How much frustration a ferromagnet on the J₁–J₂ pyrochlore lattice survives, J = (J₁, −1)

Spins 1/2 sit on the infinite J₁–J₂ pyrochlore lattice. Its 3D cell has four sites (A1 to A4), and A2(0,0,1) is A2 shifted by (0,0,1) cells. Each cell's 36 bonds form two symmetry classes:
class 1, J₁ > 0: A1–A2, A1–A2(0,0,1), A1–A3, A1–A3(1,0,0), A1–A4, A1–A4(0,1,0), A2–A3(1,0,0), A2–A3(0,0,−1), A2–A4(0,1,0), A2–A4(0,0,−1), A3–A4, A3–A4(−1,1,0) (first neighbours, making a connected net)
class 2, J₂ = −1: A1–A2(−1,0,0), A1–A2(0,−1,0), A1–A2(1,0,1), A1–A2(0,1,1), A1–A3(0,1,0), A1–A3(0,0,−1), A1–A3(1,−1,0), A1–A3(1,0,1), A1–A4(1,0,0), A1–A4(0,0,−1), A1–A4(−1,1,0), A1–A4(0,1,1), A2–A3, A2–A3(0,1,0), A2–A3(1,0,−1), A2–A3(1,−1,−1), A2–A4, A2–A4(1,0,0), A2–A4(0,1,−1), A2–A4(−1,1,−1), A3–A4(−1,0,0), A3–A4(0,1,0), A3–A4(−1,0,−1), A3–A4(0,1,1) (second neighbours, making a connected net)
H = Σ J Sᵢ·Sⱼ counts each bond once, with ħ = 1. Bound J₁*, the largest J₁ at which the fully polarized state is a ground state.

Bounds, including the single magnon's threshold, are rounded outwards (lower ones down, upper ones up), and a tiny safety margin can shift even round values. Gaps and percentages come from the printed bounds, but the figure after “at least” is the exact difference, rounded down.

Let p₁, p₂ average the singlet projector Π = 1/4 − S·S by class. A cell's energy exceeds the polarized state's by −12J₁p₁ + 24p₂. Three spins obey aΠ₁₂ + bΠ₂₃ ≥ Π₁₃/(1/a + 1/b) for a, b > 0, like conductances in series. The path A1–A4(1,0,0)–A2 spans a class-1 bond. Sharing each ferromagnetic coupling among that path's symmetry copies gives 1 to each of its two class-2 bonds. So J₁* ≥ 1/(2 × 1) = 1/2.

To test a magnon, tilt the spins by small angles proportional to u = 1, 0, −1, 0 on A1, A2, A3, A4, changing sign with each step along the second or third axis. A bond's Π is then proportional to (Δu)², and by class Σ(Δu)² is 8 × 1² + 2 × 2² = 16 and 16 × 1² = 16. So J₁* ≤ 16/16 = 1.

Each of these optimized states lies below the polarized one for J₁ over its entry, by interval arithmetic.
state | J₁* ≤
one magnon, with Bloch phases (0°, 131°, 131°) per cell | 0.923
24 unentangled spins, repeated by (1,0,2) (1,−1,−1) (0,2,0), with p₁ = 0.33 | 0.996
one 16-site cluster, repeated by (1,0,2) (1,0,0) (1,−2,0), with p₁ = 0.36 | 0.929
one 16-site cluster joined by four 4-site gates, repeated by (1,0,2) (1,0,0) (1,−2,0), with p₁ = 0.38 | 0.894
A search for compact bound states of two, three or four magnons found none that beats one magnon.

Spread the coefficients of −12J₁p₁ + 24p₂ over a cluster to make an operator W, perhaps with added terms whose weights cancel over equivalent places. If W ≥ 0, then summing its symmetry copies shows that no state lies below the polarized one, so J₁* ≥ J₁. Here are six of 50 clusters tried with tuned weights, each the best trade-off of bound and simplicity in its size range, except V, picked as a weaker contrast:
I, a class-1 bond with two of its 26 neighbours: A1, A2, A3(0,1,0), A4(1,0,0)
II, a class-2 bond with six of its 30 neighbours: A1, A2(−1,0,0), A4, A4(−1,1,0), A1(−1,0,0), A2(0,0,1), A3(1,0,0), A3(−1,0,−1)
III, a tetrahedron with seven of its 37 neighbours: A1, A2, A3, A4, A2(0,0,1), A3(1,0,0), A4(0,1,0), A3(0,0,−1), A4(0,0,−1), A1(−1,0,−1), A1(0,−1,−1)
IV, a triangle with ten of its 33 neighbours: A1, A2, A4, A3, A3(1,0,0), A2(0,0,1), A4(0,1,0), A2(0,−1,0), A4(0,0,−1), A3(0,0,−1), A3(1,−1,0), A2(−1,0,0), A4(1,0,0)
V, A1 with twelve of its 18 neighbours: A1, A2(−1,0,0), A2(0,−1,0), A3(0,1,0), A3(0,0,−1), A4(1,0,0), A4(0,0,−1), A2(1,0,1), A2(0,1,1), A3(1,−1,0), A3(1,0,1), A4(−1,1,0), A4(0,1,1)
VI, a class-1 bond with ten of its 26 neighbours and two further sites: A1, A2, A3(1,0,0), A4(0,1,0), A3, A4, A3(0,0,−1), A4(0,0,−1), A3(0,−1,−1), A4(−1,0,−1), A2(−1,0,0), A2(0,−1,0), A1(−1,0,−1), A1(0,−1,−1)
The table has the best J₁ at which a search by Newton's method certified each, to 0.001, with the number of free weights in brackets.
cluster | sites | equal weights | tuned weights | added pair terms | added four-site terms | gap relative to 0.894 | seconds
I | 4 | 0.499 | none free | none free | none free | 44% | <0.1
II | 8 | 0.357 | 0.529 (8) | 0.531 (10) | 0.532 (57) | 40% | 0.6
III | 11 | 0.391 | 0.577 (17) | 0.609 (25) | not run | 32% | 3
IV | 13 | 0.472 | 0.599 (20) | 0.648 (34) | not run | 28% | 9
V | 13 | 0.333 | 0.499 (1) | none free | not run | 44% | 0.8
VI | 14 | 0.468 | 0.609 (14) | 0.626 (21) | not run | 30% | 12

At J₁ = 0.6, number the sites of VI from 1 to 14 and share out these weights evenly:
Π, class 1, total −7.2: 0.1 over 1–2; −2.1 over 1–3, 1–4, 2–3, 2–4; −2.3 over 1–5, 1–6, 2–7, 2–8; 0 over 3–4; −1.5 over 5–6, 7–8; 0.8 over 5–11, 6–12, 7–13, 8–14; 0.1 over 9–10; −1.5 over 9–12, 9–14, 10–11, 10–13; −0.8 over 11–13, 12–14
Π, class 2, total 24: 6.6 over 1–7, 1–8, 2–5, 2–6; 3.6 over 1–11, 1–12, 2–13, 2–14; 3.4 over 3–6, 3–8, 4–5, 4–7; 1.5 over 5–10, 6–9, 7–10, 8–9; 3.6 over 5–12, 6–11, 7–14, 8–13; 2.9 over 5–13, 6–14, 7–11, 8–12; 2.4 over 9–11, 9–13, 10–12, 10–14
Interval Cholesky factorization proves W ≥ 0.0045 outside the polarized multiplet, where it vanishes, so J₁* ≥ 0.6. The table's 0.609 comes from a separate certificate at that J₁, with the weights tuned to seven decimals.

The best lower bound is the table's entry for IV with added pair terms, whose certificate isn't printed. So 0.648 ≤ J₁* ≤ 0.894. Cluster IV closes 38% of the distance from 0.5 to 0.894. The softest single magnon found would put the threshold at 0.923, which the state of one 16-site cluster joined by four 4-site gates proves too high by at least 0.028.